Anticommutation bounds for Ising bonds with mixed axes on a 14-site fragment of the triangular lattice

With Pauli matrices X, Y, Z on 14 sites, H is the sum of
2XᵢXⱼ on i–j = 1–2, 1–3, 2–3, 4–6, 5–6, 5–9, 6–7, 6–9, 6–10, 8–9, 9–10, 9–11, 12–13, 12–14, 13–14
ZᵢZⱼ on i–j = 3–5, 4–7, 5–8, 7–10, 8–11, 10–12
Bound its lowest eigenvalue E₀.

Bounds, including those on the stars' eigenvalues, are rounded outwards (lower ones down, upper ones up). Percentages come from the printed bounds.

The 21 terms alone give E₀ ≥ −15×2 − 6×1 = −36. If strings P anticommute in pairs, (Σ cP)² = Σ c². Split H into such groups, and add up their minima:
  2X₁X₃ + Z₃Z₅ ≥ −√5
  2X₄X₆ + Z₄Z₇ ≥ −√5
  2X₆X₇ + Z₇Z₁₀ ≥ −√5
  2X₈X₉ + Z₅Z₈ ≥ −√5
  2X₉X₁₁ + Z₈Z₁₁ ≥ −√5
  2X₁₂X₁₃ + Z₁₀Z₁₂ ≥ −√5
  the 9 terms left, one by one, ≥ −18
So E₀ ≥ −9×2 − 6×√5 ≥ −31.417.

Halving some terms between two groups does better:
  2X₁X₂ ≥ −2
  2X₁X₃ + 0.5Z₃Z₅ ≥ −√4.25
  2X₂X₃ + 0.5Z₃Z₅ ≥ −√4.25
  2X₄X₆ + 0.5Z₄Z₇ ≥ −√4.25
  2X₅X₆ + 0.5Z₅Z₈ ≥ −√4.25
  2X₅X₉ + 0.5Z₅Z₈ ≥ −√4.25
  2X₆X₇ + 0.5Z₄Z₇ ≥ −√4.25
  2X₆X₉ ≥ −2
  2X₆X₁₀ + 0.5Z₇Z₁₀ ≥ −√4.25
  2X₈X₉ + 0.5Z₈Z₁₁ ≥ −√4.25
  2X₉X₁₀ + 0.5Z₇Z₁₀ ≥ −√4.25
  2X₉X₁₁ + 0.5Z₈Z₁₁ ≥ −√4.25
  2X₁₂X₁₃ + 0.5Z₁₀Z₁₂ ≥ −√4.25
  2X₁₂X₁₄ + 0.5Z₁₀Z₁₂ ≥ −√4.25
  2X₁₃X₁₄ ≥ −2
So E₀ ≥ −3×2 − 12×√4.25 ≥ −30.739.

Or split H into stars, each with half of each of one site's bonds. Their lowest eigenvalues are at least −2 for {1,2,13,14}, −2.062 for {3,12}, −1.119 for {4,11}, −2.237 for {5,10}, −5 for {6,9} and −1.415 for {7,8}, so E₀ ≥ −31.666.

From above, take a stabilizer state with X₁X₃ = X₂X₃ = X₄X₆ = X₅X₆ = X₅X₉ = X₆X₇ = X₆X₁₀ = X₈X₉ = X₉X₁₁ = X₁₂X₁₃ = X₁₂X₁₄ = −1. Then X₉X₁₀ = X₅X₆·X₅X₉·X₆X₁₀ = −1, X₁X₂ = X₁X₃·X₂X₃ = +1 (frustrated), X₆X₉ = X₅X₆·X₅X₉ = +1 (frustrated) and X₁₃X₁₄ = X₁₂X₁₃·X₁₂X₁₄ = +1 (frustrated). The other 6 terms average 0, as each anticommutes with one of these (Z₃Z₅ with X₁X₃, Z₄Z₇ with X₄X₆, Z₅Z₈ with X₅X₆, Z₇Z₁₀ with X₆X₇, Z₈Z₁₁ with X₈X₉, Z₁₀Z₁₂ with X₆X₁₀). So E₀ ≤ −12×2 + 3×2 = −18.

A Lanczos vector on 16,384 states certifies E₀ ≤ −18.67916. Relative to that upper bound, the groups are 65% off, the stars 70% and the stabilizer state 3.6%. A moment bound minimizes ⟨H⟩ requiring only ⟨O†O⟩ ≥ 0, for O in the span of 1 and:
  the 42 single Paulis (27 moments after symmetry): E₀ ≥ −26.001, 39% off
  the 21 terms, knowing only which anticommute (Lovász): E₀ ≥ −30.739, 65% off
  the terms, with their true products (87 moments): E₀ ≥ −19.106, 2.3% off
  + all strings on a site or bond (195 moments, 0.1 s): E₀ ≥ −18.695, 0.085% off
  + products of touching terms (340 moments, 0.3 s): E₀ ≥ −18.67917, <0.001% off
  + products of any two terms (1367 moments, 4 s): E₀ ≥ −18.67917, <0.001% off

Uncertified means of each type of term:
term | Lovász | last relaxation | a ground state
XX | −0.976 | −0.577 | −0.577
ZZ | −0.243 | −0.231 | −0.231